Free energy of a lattice gas with plaquette interactions

Each site of the infinite square lattice is empty (0) or occupied (1). Every 2×2 block has Boltzmann weight 2 with just an adjacent pair; 1 with just a diagonal pair, three particles or four particles; and is otherwise forbidden. Bound κ = lim Z^(1/N), where Z sums these weights on a rectangle of N sites with free boundaries. The free energy per site is −kT ln κ.

Bounds are rounded outwards (lower ones down, upper ones up), and the gaps between them come from the printed numbers.

Let λₙ and μₙ be the growth factors of Z per row on an open strip and on a cylinder, with rows of n sites. Building Z column by column instead uses a matrix S that is symmetric, because the weights are mirror symmetric. Rayleigh's principle for S, with half of a strip as trial vector, gives κ^(n−m) ≥ λₙ/λₘ for odd m < n, and tr Sⁿ gives κⁿ ≤ μₙ for even n (Calkin–Wilf).

Each growth factor is the top eigenvalue of a transfer matrix T. Rows equivalent under spatial symmetry form one class. Entry (i, j) sums the weights of all rows of class j that can follow one of class i. Rows that are forbidden, or that nothing can follow, are left out.

Strip of 1, on 0, 1: T = [1 1; 1 1], so λ₁ = 2.
Strip of 2, on 00, 01, 11: T = [0 0 2; 0 3 1; 2 2 1], so λ₂ = 4.
Cylinder of 2, joined both ways round, on 00, 01, 11: T = [0 0 4; 0 5 1; 4 2 1] has the characteristic factor x³ − 6x² − 13x + 80, so μ₂ ≈ 5.9087.
Strip of 3, on 000, 001, 010, 011, 101, 111: T = [0 0 0 0 0 4; 0 0 0 2 0 2; 0 0 4 4 1 1; 0 2 2 3 1 1; 0 0 1 2 4 1; 4 4 1 2 1 1] maps (21, 20, 55, 42, 40, 45) to (180, 174, 473, 361, 344, 388), so 180/21 ≤ λ₃ ≤ 174/20. Numerically, λ₃ ≈ 8.6085.
Cylinder of 3, on 000, 001, 011, 111: T = [0 0 0 8; 0 0 2 2; 0 2 6 1; 8 6 3 1] maps (38, 13, 18, 48) to (384, 132, 182, 484), so 484/48 ≤ μ₃ ≤ 132/13. Numerically, μ₃ ≈ 10.101.
Strip of 4, on 0000, 0001, 0010, 0011, 0101, 0110, 0111, 1001, 1011, 1111: T = [0 0 0 0 0 0 0 0 0 8; 0 0 0 0 0 0 4 0 0 4; 0 0 0 0 0 0 4 0 2 2; 0 0 0 4 0 0 2 0 2 2; 0 0 0 0 9 2 3 0 5 1; 0 0 0 0 4 4 4 2 2 1; 0 4 4 2 3 2 3 2 2 1; 0 0 0 0 0 2 4 0 0 2; 0 0 2 2 5 1 2 0 5 1; 8 8 4 4 2 1 2 2 2 1] maps (19, 17, 16, 16, 43, 33, 34, 16, 33, 42) to (336, 304, 286, 282, 762, 580, 601, 286, 587, 743), so 580/33 ≤ λ₄ ≤ 304/17. Numerically, λ₄ ≈ 17.720.
Cylinder of 4, on 0000, 0001, 0011, 0101, 0111, 1111: T = [0 0 0 0 0 16; 0 0 0 0 4 4; 0 0 4 0 4 2; 0 0 0 17 10 1; 0 4 4 5 7 1; 16 16 8 2 4 1] maps (28, 11, 9, 45, 22, 40) to (640, 248, 204, 1025, 499, 914), so 248/11 ≤ μ₄ ≤ 640/28. Numerically, μ₄ ≈ 22.761.
Cylinder of 6, on 000000, 000001, 000011, 000101, 000111, 001001, 001011, 001111, 010101, 010111, 011011, 011111, 111111: T = [0 0 0 0 0 0 0 0 0 0 0 0 64; 0 0 0 0 0 0 0 0 0 0 0 16 16; 0 0 0 0 0 0 0 16 0 0 0 16 8; 0 0 0 0 0 0 0 0 0 4 0 24 4; 0 0 0 0 16 0 0 16 0 4 0 12 4; 0 0 0 0 0 0 0 0 0 0 4 8 4; 0 0 0 0 0 0 4 4 0 10 2 14 2; 0 0 16 0 16 0 8 12 0 4 2 8 2; 0 0 0 0 0 0 0 0 65 51 12 15 1; 0 0 0 4 4 0 20 4 17 27 9 12 1; 0 0 0 0 0 4 8 4 8 18 18 12 1; 0 16 16 24 12 4 28 8 5 12 6 9 1; 64 96 48 24 24 12 24 12 2 6 3 6 1] maps (133, 45, 34, 30, 32, 17, 28, 33, 217, 91, 63, 72, 199) to (12736, 4336, 3272, 2888, 3064, 1624, 2686, 3140, 20781, 8716, 5995, 6886, 19024), so 3140/33 ≤ μ₆ ≤ 4336/45. Numerically, μ₆ ≈ 95.743.

Each eigenvalue lies between a Rayleigh quotient and the largest ratio (Tv)ᵢ/vᵢ of a positive vector (Collatz–Wielandt), and what follows uses those enclosures unrounded, or the exact values. The table skips some odd n, takes the best m, and gives the least gap so far in ln κ over the estimated entropy, Δ ≈ 0.33 per site.
n | m | κ ≥ | κ ≤ | gap/Δ | time
2 | 1 | 2.0000 | 2.4308 | 59% | <0.01 s
3 | 1 | 2.0746 | – | 48% | <0.01 s
4 | 1 | 2.0692 | 2.1843 | 16% | <0.01 s
5 | 3 | 2.1007 | – | 12% | <0.01 s
6 | 3 | 2.0920 | 2.1389 | 5.5% | <0.01 s
8 | 3 | 2.0992 | 2.1241 | 3.4% | <0.01 s
10 | 5 | 2.1029 | 2.1177 | 2.1% | 0.01 s
12 | 5 | 2.1049 | 2.1144 | 1.4% | 0.05 s
14 | 7 | 2.1061 | 2.1125 | 0.92% | 0.2 s
15 | 13 | 2.1085 | – | 0.57% | 0.2 s
16 | 7 | 2.1069 | 2.1114 | 0.42% | 1 s

Parity matters here: λ₃/λ₂ = 2.152 exceeds κ. The trial vector may also weight the states 0, 1 along each side of the strip: (1, 5) lifts √(λ₃/λ₁) from 2.0746 to 2.0932, and (3, 4) lifts √(λ₅/λ₃) from 2.1007 to 2.1022.

Altogether 2.1085 ≤ κ ≤ 2.1114, so 0.7459 ≤ ln κ ≤ 0.7474. With all weights raised to the powers 1 ∓ 0.1, μ₁₆ gives κ ≤ 2.0373 and κ ≤ 2.2159. As ln κ is convex in that power, chords to κ ≥ 2.1085 bound its slope, the mean log weight per site: 0.34 ≤ ⟨ln w⟩ ≤ 0.50. So the entropy has 0.24 ≤ ln κ − ⟨ln w⟩ ≤ 0.41.